A sum of squares for a Heisenberg magnet on an infinite chain of linked squares

Site i has spin sᵢ and spin vector Sᵢ (ħ = 1). H is the sum of h over all shifts of the site numbers by multiples of 4. Enclose the ground-state energy per cell, e₀, for
  (a) h = S₁·S₂ + S₁·S₃ + 2S₂·S₄ + 2S₃·S₄ + 2S₄·S₅, with all spins 1/2
  (b) h = S₁·S₂ + S₁·S₃ + 2S₂·S₄ + S₃·S₄ + S₄·S₅, with all spins 1/2

Bounds are rounded outwards (lower ones down, upper ones up). Percentages come from the rounded numbers as printed.

(a) The aim is to write the energy as a constant plus squares A†A, whose means cannot be negative. Write [i j] for 4Sᵢ·Sⱼ. For spins ½, [i j]² = 3 − 2[i j] and [i j][j k] + [j k][i j] = 2[i k]. H is unchanged by shifts. Average the ground state over them, and write ≃ between operators that then have equal means. Let K = 4h = [1 2] + [1 3] + 2[2 4] + 2[3 4] + 2[4 5], and take
  A₁ = 8 + 2[2 4] + 2[3 4] + [4 5]
    A₁² = 91 + 24[2 4] + 24[3 4] + 14[4 5] + 8[2 3] + 4[2 5] + 4[3 5]
  A₂ = 11 + 2[4 5] + 3[5 6] + 3[5 7]
    A₂² = 187 + 36[4 5] + 48[5 6] + 48[5 7] + 12[4 6] + 12[4 7] + 18[6 7] ≃ 187 + 36[4 5] + 48[1 2] + 48[1 3] + 12[4 6] + 12[4 7] + 18[2 3]
Let W = 4A₁² + A₂², and compare it with the energy term by term:
operator | coefficient in W | in 48K
[1 2] | 48 | 48
[1 3] | 48 | 48
[2 4] | 4·24 = 96 | 96
[3 4] | 4·24 = 96 | 96
[4 5] | 4·14 + 36 = 92 | 96
[2 3] | 4·8 + 18 = 50 | 0
[2 5] | 4·4 = 16 | 0
[3 5] | 4·4 = 16 | 0
[4 6] | 12 | 0
[4 7] | 12 | 0
1 | 4·91 + 187 = 551 | 0
So 48K ≃ W − 551 + 4[4 5] − 50[2 3] − 16[2 5] − 16[3 5] − 12[4 6] − 12[4 7]. As ⟨W⟩ ≥ 0 and each bracket is −3 or 1, 4e₀ ≥ (−551 − 12 − 50 − 16 − 16 − 12 − 12)/48 = −223/16 = −13.9375.

For an upper bound, take the state, repeated every four sites, with
  S₂ + S₃ (spin 1) and S₁ + S₄ (spin 1) coupled to spin 0, with scalar product −2
In a group of sites at its largest spin p, Sᵢ acts as sᵢ/p times the group's spin, and an inner bond gives sᵢsⱼ. A bond between separate factors of the state gives ⟨Sᵢᶻ⟩⟨Sⱼᶻ⟩. This gives ⟨h⟩ = −1/2 − 1/2 + 2·(−1/2) + 2·(−1/2) = −3.

Hence −3.4844 ≤ e₀ ≤ −3, a gap of 16% of the trial energy's depth below the spectrum's mean (at 0). A ring of 12 sites gives −3.240 (uncertified).

(b) Average as before. Let K = 4h = [1 2] + [1 3] + 2[2 4] + [3 4] + [4 5], and take
  A₁ = 11 + [4 5] + 2[5 6] + 3[5 7]
    A₁² = 163 + 20[4 5] + 36[5 6] + 48[5 7] + 4[4 6] + 6[4 7] + 12[6 7] ≃ 163 + 20[4 5] + 36[1 2] + 48[1 3] + 4[4 6] + 6[4 7] + 12[2 3]
  A₂ = 3[2 3] + [3 4]
    A₂² = 30 − 18[2 3] + 6[2 4] − 2[3 4]
  A₃ = 11 + 3[2 4] + 2[3 4] + [4 5]
    A₃² = 163 + 48[2 4] + 36[3 4] + 20[4 5] + 12[2 3] + 6[2 5] + 4[3 5]
  A₄ = 6 + [1 2] + 2[2 4]
    A₄² = 51 + 10[1 2] + 16[2 4] + 4[1 4]
Let W = 5A₁² + 8A₂² + 7A₃² + 6A₄²:
operator | in W | in 240K
[1 2] | 5·36 + 6·10 = 240 | 240
[1 3] | 5·48 = 240 | 240
[2 4] | 8·6 + 7·48 + 6·16 = 480 | 480
[3 4] | 8·(−2) + 7·36 = 236 | 240
[4 5] | 5·20 + 7·20 = 240 | 240
[4 6] | 5·4 = 20 | 0
[4 7] | 5·6 = 30 | 0
[2 3] | 5·12 + 8·(−18) + 7·12 = 0 | 0
[2 5] | 7·6 = 42 | 0
[3 5] | 7·4 = 28 | 0
[1 4] | 6·4 = 24 | 0
1 | 5·163 + 8·30 + 7·163 + 6·51 = 2502 | 0
So 240K ≃ W − 2502 + 4[3 4] − 20[4 6] − 30[4 7] − 42[2 5] − 28[3 5] − 24[1 4]. Thus 4e₀ ≥ (−2502 − 12 − 20 − 30 − 42 − 28 − 24)/240 = −11.075.

For an upper bound, take the state, repeated every four sites, with
  S₂ + S₃ (spin 1) and S₁ + S₄ (spin 1) coupled to spin 0, with scalar product −2
This gives ⟨h⟩ = −1/2 − 1/2 + 2·(−1/2) − 1/2 = −5/2 = −2.5.

Hence −2.7688 ≤ e₀ ≤ −2.5, a gap of 11% of the trial energy's depth below the spectrum's mean (at 0). A ring of 12 sites gives −2.639.